O(5) quantum rotors on the face-centred cubic lattice

Each site of the infinite face-centred cubic lattice has a unit vector n with 5 components, whose squared angular momentum L² has levels l(l + 3). A site has 12 neighbours.
H = ½ Σ L_i² − ¼ Σ_⟨ij⟩ n_i·n_j.
Bound the ground-state energy per site, e.

Bounds are rounded outwards (lower ones down, upper ones up). Gaps come from the printed bounds.

Write the coupling as −(3/2)n·γn, where the matrix γ has 1/12 on bonds. Then −1 ≤ γ ≤ 1, and dropping L² gives e ≥ −3/2. Next give each bond the share |γ_ij| of its ends' kinetic energy. Its ground state is rotation invariant, and there it is |γ_ij| times the pendulum L² − 3 cos θ, with cos θ = n_i·n_j, which is tridiagonal on the zonal harmonics C_l, since cos θ C_l = ((l + 3)C_(l+1) + l C_(l−1))/(2l + 3). Its off-diagonal entries are negative, so putting any positive numbers in place of the C_l bounds it by the least ratio of a row's value to its C_l. Successive ratios C_l/C_(l−1) = 0.142, 0.0833, 0.0609, 1, 1, … give at least −0.4262. The shares add up to ½ per site, so e ≥ −0.2131.

Completing a square gives L_i² ≥ div F_i − F_i² for any tangent field F_i. For a matrix B = b(γ), let F_i be the part of (Bn)_i tangent to the sphere, and s = n_i·(Bn)_i. Then L_i² ≥ 4(B_ii − s) + s² − (Bn)_i², and s² − 4s ≥ −4. What is left of H is a quadratic form in unit vectors, which its extreme eigenvalue bounds, so
e ≥ 2 tr b − 2 − ½ max(b² + 3γ),
with the trace taken per site and the maximum over −1 ≤ γ ≤ 1. Closed walks give tr γ² = 12/12² = 1/12, tr γ³ = 48/12³ = 1/36, tr γ⁴ = 540/12⁴, tr γ⁵ = 4320/12⁵ and tr γ⁶ = 42240/12⁶, while tr γ = 0.
b = 2.209 − 0.679γ has tr b = 2.209 and b² + 3γ = 4.879681 + 0.000178γ + 0.461041γ² ≤ 5.3409, so e ≥ −0.2525.
b = 2.073 − 0.736γ − 0.197γ² has tr b ≈ 2.05658 and b² + 3γ = 4.297329 − 0.051456γ − 0.275066γ² + 0.289984γ³ + 0.038809γ⁴ ≤ 4.2996, so e ≥ −0.0367.
b = 2.06 − 0.73γ − 0.157γ² − 0.058γ³ has tr b ≈ 2.04531 and b² + 3γ = 4.2436 − 0.0076γ − 0.11394γ² − 0.00974γ³ + 0.109329γ⁴ + 0.018212γ⁵ + 0.003364γ⁶ ≤ 4.2438, so e ≥ −0.0313.
The spherical model's b = √(4.18 − 3γ) has tr b ≥ 2.03133 by Gauss quadrature, so e ≥ −0.0274.

From above, independent rotors with |ψ|² = exp(κ cos θ) have ⟨cos θ⟩ = m(κ) = I_(5/2)(κ)/I_(3/2)(κ) and energy ½κm − (3/2)m². No κ that was tried goes below 0. Let h = 3γn. The Jastrow state |ψ|² = exp(½β Σ n·h) has, by parts, the energy (½β − ½)⟨n·h⟩. Take β = 0.48. Given the neighbours, n·h has the mean |h|m(β|h|). As m(x)/x falls, |h| ≤ 3, and ⟨h²⟩ ≥ 3/4 by Griffiths' inequality, ⟨n·h⟩ ≥ ¼m(1.44) ≥ 0.06809, and e ≤ −0.0177. Let |ψ|² be the distribution of the directions of Gaussian vectors, each component with covariance R = (3 + 2.6 − 3γ)^(−1/2). Their correlation ρ ≥ 0.02690 across bonds gives ⟨n_i·n_j⟩ = (128/(45π))ρ ₂F₁(½, ½; 7/2; ρ²) ≥ 0.02435. The kinetic energy is ⅛ of the Fisher information under rotations, which forgetting the lengths can't raise. So it is at most (5/2)(R_ii (R⁻¹)_ii − 1) ≤ 0.01950, and e ≤ 0.01950 − 3/2 × 0.02435 ≤ −0.0170.

The table collects the lower bounds, by the degree of b. Gaps to −0.0177 are relative to the best trial state's |e|, 0.0177.
method | e ≥ | gap | seconds
single bonds | −0.2131 | 1104% | –
degree 1 | −0.2525 | 1327% | 0.004
degree 2 | −0.0367 | 107% | 0.007
degree 3 | −0.0313 | 77% | 0.01
degree 5 | −0.0276 | 56% | 0.01
degree 8 | −0.0274 | 55% | 0.03
square root | −0.0274 | 55% | 0.2
So −0.0274 ≤ e ≤ −0.0177. Second-order perturbation theory gives −(6 × 1/16)/20 ≈ −0.0188, which isn't excluded. Spin waves give −3/2 + 2 × 1.707 ≈ 1.91, above a trial state.

With N components, the coupling scaled as N(N − 1), and the better lower bound's gap relative to the size of the upper bound:
N | factor | e ≥ (bonds) | e ≥ (square root) | e ≤ | state | gap
2 | 0.1 | −0.02176 | −0.00517 | −0.00179 | Jastrow | 189%
3 | 0.3 | −0.0648 | −0.0103 | −0.0053 | Jastrow | 94%
9 | 3.6 | −0.7614 | −0.0870 | −0.0674 | Gaussian | 29%
16 | 12 | −2.541 | −0.273 | −0.236 | Gaussian | 16%
32 | 49.6 | −10.416 | −1.085 | −1.011 | Gaussian | 7.3%